Completing the square for a quadratic-plus-quartic potential on the line

(a) A particle on the line has H = −d²/dx² + V with V = x⁴ − x²/4 (ħ²/2m = 1). E₀ is its lowest energy. Bound E₀ from below by factorizing H, and from above by a trial state.
(b) E₀ is its lowest energy among odd states. The rest is as in (a).

Bounds are rounded outwards (lower ones down, upper ones up). Gaps, and the percentages by which bounds miss, come from the rounded numbers as printed.

(a) The ground state has no node, so work among even states. By symmetry all formulas are written for x > 0.

For real W(x), integrating ‖ψ′ + Wψ‖² by parts gives H = A†A + U, with A = d/dx + W and U = V + W′ − W² (W(0) = 0 leaves no boundary term). As A†A ≥ 0, E₀ ≥ inf U, and a number lies under U if the difference can be written with no negative term.

With W = ax, U = x⁴ − (a² + 1/4)x² + a, and inf U is largest near a = 0.917. For W = x,
  W′ = 1 and W² = x²
  U = x⁴ − 5x²/4 + 1
  U − 39/64 = x⁴ − 5x²/4 + 25/64 = (x² − 5/8)² ≥ 0
so E₀ ≥ 39/64 > 0.6093.

With W = bx² + ax, U = (1 − b²)x⁴ − 2abx³ − (a² + 1/4)x² + 2bx + a, and inf U is largest near a = 0.843 and b = 0.383. For W = x²/3 + 5x/6,
  W′ = 2x/3 + 5/6 and W² = x⁴/9 + 5x³/9 + 25x²/36
  U = 8x⁴/9 − 5x³/9 − 17x²/18 + 2x/3 + 5/6
  U − 5/6 = 8x⁴/9 − 5x³/9 − 17x²/18 + 2x/3 = x(x − 4/5)²(8x/9 + 157/320) + (361/960)x(x − 92/95)² ≥ 0
so E₀ ≥ 5/6 > 0.8333.

Upper bound. The mean energy of any trial state is at least E₀. The state ψ = e^(−ax²/2) has ⟨xⁿ⁺²⟩/⟨xⁿ⟩ = (n + 1)/(2a), and kinetic energy a/2. So ⟨H⟩ = a/2 + 3/(4a²) − 1/(8a), which has a minimum near a = 1.38, and a = 3/2 gives E₀ ≤ 3/4 + 1/3 − 1/12 = 1.

A more flexible state does better. Take ψ = (1 + 3x²/4)φ with φ = e^(−9x²/8), so that ψ′/φ = −27x³/16 − 3x/4. Averaging over the normalized φ², ⟨xⁿ⁺²⟩/⟨xⁿ⟩ = 2(n + 1)/9, so ⟨x²⟩ = 2/9, ⟨x⁴⟩ = 4/27, ⟨x⁶⟩ = 40/243 and ⟨x⁸⟩ = 560/2187. Then
  norm = ⟨9x⁴/16 + 3x²/2 + 1⟩ = 1/12 + 1/3 + 1 = 17/12
  kinetic = ⟨729x⁶/256 + 81x⁴/32 + 9x²/16⟩ = 15/32 + 3/8 + 1/8 = 31/32
  potential = ⟨9x⁸/16 + 87x⁶/64 + 5x⁴/8 − x²/4⟩ = 35/243 + 145/648 + 5/54 − 1/18 = 787/1944
and E₀ ≤ (31/32 + 787/1944)/(17/12) = 10681/11016 < 0.9696.

So 0.8333 ≤ E₀ ≤ 0.9696, a gap of 14% of the zero-point energy (0.983). Numerically (uncertified) E₀ ≈ 0.96761. On the same scale the lower bounds 0.6093 and 0.8333 miss it by 36% and 14%, and the upper bounds 1.0000 and 0.9696 by 3.3% and 0.20%. In the numerical state, and for the last W, ⟨A†A⟩ makes up 11% of E₀ − 5/6 and ⟨U − 5/6⟩ the other 89%.

(b) Writing ψ = xf(|x|) makes f a radial function in 3 dimensions, with ∇²f = f″ + 2f′/x and weight x². Below, x stands for |x|.

For real W(x), integrating ‖f′ + Wf‖² by parts gives H = A†A + U, with A = d/dx + W and U = V + div W − W², where div W = W′ + 2W/x (it is enough to treat f that vanish near x = 0).

With W = ax, U = x⁴ − (a² + 1/4)x² + 3a, and inf U is largest near a = 1.38. For W = 3x/2,
  div W = 9/2 and W² = 9x²/4
  U = x⁴ − 5x²/2 + 9/2
  U − 47/16 = x⁴ − 5x²/2 + 25/16 = (x² − 5/4)² ≥ 0
so E₀ ≥ 47/16 = 2.9375.

With W = bx² + a, U = (1 − b²)x⁴ − (2ab + 1/4)x² + 4bx − a² + 2a/x, and inf U is largest near a = 0.565 and b = 0.975. For W = 29x²/30 + 17/30,
  div W = 58x/15 + 17/(15x) and W² = 841x⁴/900 + 493x²/450 + 289/900
  U = 59x⁴/900 − 1211x²/900 + 58x/15 − 289/900 + 17/(15x)
  x(U − 167/50) = 59x⁵/900 − 1211x³/900 + 58x²/15 − 659x/180 + 17/15 = (x − 3/4)²[(59/900)x(x − 2)² + (649/1800)(x − 9/4)² + 361x/2880 + 983/9600] + (1/32)(x − 5/4)² + 743x/230400 + 13/76800 ≥ 0
so E₀ ≥ 167/50 = 3.34.

With W = kx² + bx + a, U = (1 − k²)x⁴ − 2bkx³ − (2ak + b² + 1/4)x² + (4k − 2ab)x + 3b − a² + 2a/x, and inf U is largest near a = 0.175, b = 0.605 and k = 0.718. For W = 11x²/15 + 17x/30 + 1/5,
  div W = 44x/15 + 17/10 + 2/(5x) and W² = 121x⁴/225 + 187x³/225 + 553x²/900 + 17x/75 + 1/25
  U = 104x⁴/225 − 187x³/225 − 389x²/450 + 203x/75 + 83/50 + 2/(5x)
  x(U − 703/200) = 104x⁵/225 − 187x⁴/225 − 389x³/450 + 203x²/75 − 371x/200 + 2/5 = (x − 5/4)²[(x − 1/2)²(104x/225 + 30208/95625) + (8/17)(x − 46/75)²] + x⁴/5625 + x³/625 ≥ 0
so E₀ ≥ 703/200 = 3.515.

Upper bound. The state f = e^(−ax²/2) has ⟨xⁿ⁺²⟩/⟨xⁿ⟩ = (n + 3)/(2a), and kinetic energy 3a/2. So ⟨H⟩ = 3a/2 + 15/(4a²) − 3/(8a), which has a minimum near a = 1.66, and a = 5/3 gives E₀ ≤ 5/2 + 27/20 − 9/40 = 29/8 = 3.625.

A more flexible state does better. Take f = (1 + 2x²/3)φ with φ = e^(−7x²/6), so that f′/φ = −14x³/9 − x. Averaging over the normalized φ², ⟨xⁿ⁺²⟩/⟨xⁿ⟩ = 3(n + 3)/14, so ⟨x²⟩ = 9/14, ⟨x⁴⟩ = 135/196, ⟨x⁶⟩ = 405/392 and ⟨x⁸⟩ = 10935/5488. Then
  norm = ⟨4x⁴/9 + 4x²/3 + 1⟩ = 15/49 + 6/7 + 1 = 106/49
  kinetic = ⟨196x⁶/81 + 28x⁴/9 + x²⟩ = 5/2 + 15/7 + 9/14 = 37/7
  potential = ⟨4x⁸/9 + 11x⁶/9 + 2x⁴/3 − x²/4⟩ = 1215/1372 + 495/392 + 45/98 − 9/56 = 3357/1372
and E₀ ≤ (37/7 + 3357/1372)/(106/49) = 10609/2968 < 3.5745.

So 3.5150 ≤ E₀ ≤ 3.5745, a gap of 1.7% of the height above the bottom of the well (3.59). Numerically (uncertified) E₀ ≈ 3.57059. On the same scale the lower bounds 2.9375, 3.3400 and 3.5150 miss it by 18%, 6.4% and 1.5%, and the upper bounds 3.6250 and 3.5745 by 1.5% and 0.11%. In the numerical state, and for the last W, ⟨A†A⟩ makes up 2% of E₀ − 703/200 and ⟨U − 703/200⟩ the other 98%.